Temple and Schur bounds for Mn₅ as a four-armed star

Site 1 is Mn⁴⁺ (s = 3/2); sites 2, 3, 4, 5 are Mn³⁺ (s = 2). H = Σ J Sᵢ·Sⱼ over 4 bonds (model values, cm⁻¹):
J = 30 on 1–2, 1–3, 1–5
J = 20 on 1–4
Bound E(S), the lowest energy of total spin S, and find the ground state's spin.

Bounds are rounded outwards (lower ones down, upper ones up), and the squared elements w and the terms of Schur's sum are rounded up. Errors and differences come from the printed numbers.

With S(…) summing spins, H is H₀ = 30 S₁·S(2,3,4,5) plus V = −10 S₁·S₄. If S(2,5), S(2,4,5) and S(2,3,4,5) have spins a, b and c, H₀ has Kambe's levels ε = −15 c(c+1) + 15 S(S+1) − 56.25. Also −10 S₁·S₄ ≥ −10×(3/2)×2 = −30.

By Weyl, a sector's nth level is at least its nth ε − 30; ρ is this bound for n = 2. Its first Kambe state has ⟨H⟩ = η ≥ E, where each bond of V adds J × projection factors × the dot product of the groups it joins. V's squared elements w to other states follow from 6j symbols, and only nonzero ones are listed. Temple gives E ≥ η − Σw/(ρ − η) if η < ρ. The Schur complement gives E ≥ L if L < ρ and Σ w/(ε − 30 − L) ≤ η − L.

S = 13/2, 20 multiplets: (a, b, c) = (4, 6, 8) at ε = −405, (3, 5, 7) at −165, (4, 5, 7) at −165, (4, 6, 7) at −165, …
  η = −405 − 10×(1/4)×(−27/2) = −371.25, and ρ = −195.
  To (4, 5, 7) at −165: w = 10²×221/120 < 184.17
  To (4, 6, 7) at −165: w = 10²×221/960 < 23.021
  Temple: E ≥ −371.25 − 207.191/176.25 ≥ −372.426.
  Schur: L = −372.418 works, as 184.17/177.418 + 23.021/177.418 ≤ 1.03806 + 0.12976 = 1.16782 ≤ 1.168.

S = 11/2, 34 multiplets: (a, b, c) = (3, 5, 7) at ε = −360, (4, 5, 7) at −360, (4, 6, 7) at −360, (2, 4, 6) at −150, …
  η = −360 − 10×(2/7)×(−12) = −2280/7, between −325.7143 and −325.7142. The lowest ε is degenerate, so Weyl's E ≥ −390 stands.

S = 9/2, 48 multiplets: (a, b, c) = (2, 4, 6) at ε = −315, (3, 4, 6) at −315, (4, 4, 6) at −315, (3, 5, 6) at −315, …
  η = −315 − 10×(1/3)×(−21/2) = −280. The lowest ε is degenerate, so Weyl's E ≥ −345 stands.

Diagonalization certifies −372.21030 ≤ E(13/2) ≤ −372.21029. Errors from that upper end, relative to η − E ≈ −371.25 + 372.21029 = 0.96029, with Schur and Ritz keeping the lowest Kambe states exactly:
  Weyl: ≥ −435 (6539%)
  Temple: ≥ −372.426 (22%)
  1 state: ≥ −372.418 (22%), ≤ −371.25 (100%)
  4 states: ≥ −372.21071 (0.044%), ≤ −372.2046 (0.59%)
  10 states: ≥ −372.21030 (<0.01%), ≤ −372.21028 (<0.01%)
With the true second level, about −156.87, in place of ρ, Temple's formula would give −371.25 − 207.191/214.38 ≈ −372.2165, an error of 0.65%.

For other spins Weyl gives E(7/2) ≥ −300 from (1, 3, 5), E(5/2) ≥ −255 from (0, 2, 4), E(3/2) ≥ −210 from (1, 1, 3), and no less for the rest. That leaves S = 11/2 and 13/2 open. With every sector diagonalized, E(13/2) ≤ −372.21029 and any other spin has E ≥ −340.3498, so 13/2 is lowest, by at least 31.86049 cm⁻¹.